Handy–Bessis bounds for the well cosh 2x + 0.5 cosh x

A particle on the whole line has H = p² + V, with V = cosh 2x + 0.5 cosh x and ħ = 2m = 1. Bound the lowest level, E₀.

Bounds, including derived ones, are rounded outwards (lower ones down, upper ones up). Widths and widening factors come from the printed numbers.

In z = eˣ the potential is 0.5z² + 0.25z + 0.25z⁻¹ + 0.5z⁻², and a prime is d/dx = z d/dz. The lowest state has no node, so μₜ = ∫zᵗψ dx are the moments of a positive measure. For a test function h, (H − E)h = R with
  R = −h″ + (0.5z² + 0.25z + 0.25z⁻¹ + 0.5z⁻² − E)h.
At E = E₀, ∫Rψ dx = 0. Taking h = zᵗ for any integer t gives
  0.5μₜ₊₂ + 0.25μₜ₊₁ − [t² + E]μₜ + 0.25μₜ₋₁ + 0.5μₜ₋₂ = 0
With μ₀ = 1 and μ₋ₜ = μₜ, in terms of E and μ₁,
  μ₂ = E − 0.5μ₁
  μ₃ = −0.5 − 0.5E + 1.25μ₁ + 2Eμ₁
  μ₄ = −0.75 + 8.25E + 2E² − 5.125μ₁ − 2Eμ₁
  μ₅ = (−138 − 234E − 32E² + 389μ₁ + 632Eμ₁ + 64E²μ₁)/16
  μ₆ = (−622 + 8610E + 2608E² + 128E³ − 5641μ₁ − 3040Eμ₁ − 192E²μ₁)/32

Their Hankel matrix must be positive, also when weighted by z. Where that fails, some h has R > 0, which the integral above forbids at E₀. At E = 2.4,
  h = z² − 9z + 26.8 − 9z⁻¹ + z⁻²
  h″ = 4z² − 9z − 9z⁻¹ + 4z⁻²
  R = 0.5z⁴ − 4.25z³ + 4.75z² + 33.05z − 67.82 + 33.05z⁻¹ + 4.75z⁻² − 4.25z⁻³ + 0.5z⁻⁴
R is positive for z > 0, with minimum 0.28 at z ≈ 1.00. As h > 0 too, the local energy E + R/h exceeds E, and E₀ > 2.4 (Barta).
At E = 3.1,
  h = z⁶ − 50z⁵ + 1000z⁴ − 10300z³ + 60400z² − 202300z + 350600 − 202300z⁻¹ + 60400z⁻² − 10300z⁻³ + 1000z⁻⁴ − 50z⁻⁵ + z⁻⁶
  h″ = 36z⁶ − 1250z⁵ + 16000z⁴ − 92700z³ + 241600z² − 202300z − 202300z⁻¹ + 241600z⁻² − 92700z⁻³ + 16000z⁻⁴ − 1250z⁻⁵ + 36z⁻⁶
  R = 0.5z⁸ − 24.75z⁷ + 448.4z⁶ − 3494.75z⁵ + 8513z⁴ + 38805z³ − 306190z² + 825880z − 1127610 + 825880z⁻¹ − 306190z⁻² + 38805z⁻³ + 8513z⁻⁴ − 3494.75z⁻⁵ + 448.4z⁻⁶ − 24.75z⁻⁷ + 0.5z⁻⁸
R is positive for z > 0, with minimum 70 at z ≈ 0.383 and 2.61. Also h > 0, so E₀ > 3.1.
At E = 4.7,
  h = z³ − 17z² + 105z − 230 + 105z⁻¹ − 17z⁻² + z⁻³
  h″ = 9z³ − 68z² + 105z + 105z⁻¹ − 68z⁻² + 9z⁻³
  R = 0.5z⁵ − 8.25z⁴ + 34.55z³ + 59.4z² − 607.25z + 1116.5 − 607.25z⁻¹ + 59.4z⁻² + 34.55z⁻³ − 8.25z⁻⁴ + 0.5z⁻⁵
R is positive for z > 0, with minimum 4.4 at z ≈ 0.410 and 2.44. Here h changes sign at z ≈ 0.290 and 3.45. Kept only where h < 0, so that hR < 0, the test function is a trial state of energy below E, so E₀ < 4.7.
At E = 3.26,
  h = z⁷ − 60z⁶ + 1500z⁵ − 20400z⁴ + 167000z³ − 850000z² + 2632000z − 4378000 + 2632000z⁻¹ − 850000z⁻² + 167000z⁻³ − 20400z⁻⁴ + 1500z⁻⁵ − 60z⁻⁶ + z⁻⁷
  h″ = 49z⁷ − 2160z⁶ + 37500z⁵ − 326400z⁴ + 1503000z³ − 3400000z² + 2632000z + 2632000z⁻¹ − 3400000z⁻² + 1503000z⁻³ − 326400z⁻⁴ + 37500z⁻⁵ − 2160z⁻⁶ + 49z⁻⁷
  R = 0.5z⁹ − 29.75z⁸ + 682.74z⁷ − 7469.15z⁶ + 35995.5z⁵ + 9999z⁴ − 948270z³ + 4671550z² − 11119820z + 14738280 − 11119820z⁻¹ + 4671550z⁻² − 948270z⁻³ + 9999z⁻⁴ + 35995.5z⁻⁵ − 7469.15z⁻⁶ + 682.74z⁻⁷ − 29.75z⁻⁸ + 0.5z⁻⁹
R is positive for z > 0, with minimum 2000 at z ≈ 0.553 and 1.81. Here h changes sign at z ≈ 0.176 and 5.68, so E₀ < 3.26.
The table has the best bounds found as more moments are used, each with an exactly checked h. Diagonalization guides the search for E. The interval's width is relative to the first excitation energy, E₁ − E₀ ≈ 3.76.

moments | matrix size | E₀ | width | seconds
z⁻² to z² | 3 | ≥ 1.4 | — | 0.02
z⁻³ to z³ | 4 | ≥ 1.4 | — | 0.03
z⁻⁴ to z⁴ | 5 | ≥ 2.4 | — | 0.03
z⁻⁵ to z⁵ | 6 | [2.4, 4.3] | 0.51 | 0.04
z⁻⁶ to z⁶ | 7 | [2.95, 4.3] | 0.36 | 0.05
z⁻⁷ to z⁷ | 8 | [2.95, 3.37] | 0.11 | 0.06
z⁻⁸ to z⁸ | 9 | [3.13, 3.37] | 0.064 | 0.07
z⁻¹⁰ to z¹⁰ | 11 | [3.189, 3.241] | 0.014 | 0.1
z⁻¹² to z¹² | 13 | [3.2017, 3.215] | 0.0035 | 0.1
z⁻¹⁴ to z¹⁴ | 15 | [3.2047, 3.2080] | 8.8×10⁻⁴ | 0.2
z⁻¹⁶ to z¹⁶ | 17 | [3.20550, 3.2065] | 2.7×10⁻⁴ | 0.2

With moments from z⁻⁸ to z⁸: leaving out the matrix weighted by z widens the interval to [1.3, 20.2], by a factor of 79.

Let E* be the lowest level for V = cosh 2x + 0.25 cosh x. With test functions h,
  R = −h″ + (0.5z² + 0.125z + 0.125z⁻¹ + 0.5z⁻² − E)h
  0.5μₜ₊₂ + 0.125μₜ₊₁ − [t² + E]μₜ + 0.125μₜ₋₁ + 0.5μₜ₋₂ = 0
  μ₂ = E − 0.25μ₁
  μ₃ = (−4 − 4E + 17μ₁ + 32Eμ₁)/16
  μ₄ = (−60 + 516E + 128E² − 161μ₁ − 64Eμ₁)/64
At E = 2.83,
  h = z⁶ − 50z⁵ + 1020z⁴ − 10900z³ + 66500z² − 231000z + 409400 − 231000z⁻¹ + 66500z⁻² − 10900z⁻³ + 1020z⁻⁴ − 50z⁻⁵ + z⁻⁶
  h″ = 36z⁶ − 1250z⁵ + 16320z⁴ − 98100z³ + 266000z² − 231000z − 231000z⁻¹ + 266000z⁻² − 98100z⁻³ + 16320z⁻⁴ − 1250z⁻⁵ + 36z⁻⁶
  R = 0.5z⁸ − 24.875z⁷ + 464.92z⁶ − 3930.875z⁵ + 12675.15z⁴ + 21862z³ − 279222.5z² + 823267.5z − 1149852 + 823267.5z⁻¹ − 279222.5z⁻² + 21862z⁻³ + 12675.15z⁻⁴ − 3930.875z⁻⁵ + 464.92z⁻⁶ − 24.875z⁻⁷ + 0.5z⁻⁸
R is positive for z > 0, with minimum 330 at z ≈ 1.00. Also h > 0, so E* > 2.83.
At E = 3.1,
  h = z⁵ − 33z⁴ + 450z³ − 3160z² + 11950z − 21740 + 11950z⁻¹ − 3160z⁻² + 450z⁻³ − 33z⁻⁴ + z⁻⁵
  h″ = 25z⁵ − 528z⁴ + 4050z³ − 12640z² + 11950z + 11950z⁻¹ − 12640z⁻² + 4050z⁻³ − 528z⁻⁴ + 25z⁻⁵
  R = 0.5z⁷ − 16.375z⁶ + 192.775z⁵ − 893.325z⁴ + 131.375z³ + 13099.5z² − 45907.5z + 67221.5 − 45907.5z⁻¹ + 13099.5z⁻² + 131.375z⁻³ − 893.325z⁻⁴ + 192.775z⁻⁵ − 16.375z⁻⁶ + 0.5z⁻⁷
R is positive for z > 0, with minimum 17 at z ≈ 0.536 and 1.86. Here h changes sign at z ≈ 0.204 and 4.91, so E* < 3.1.
Moments from z⁻¹⁶ to z¹⁶ put E* in [2.91987, 2.9208], and E* − E₀ in [−0.28663, −0.28470].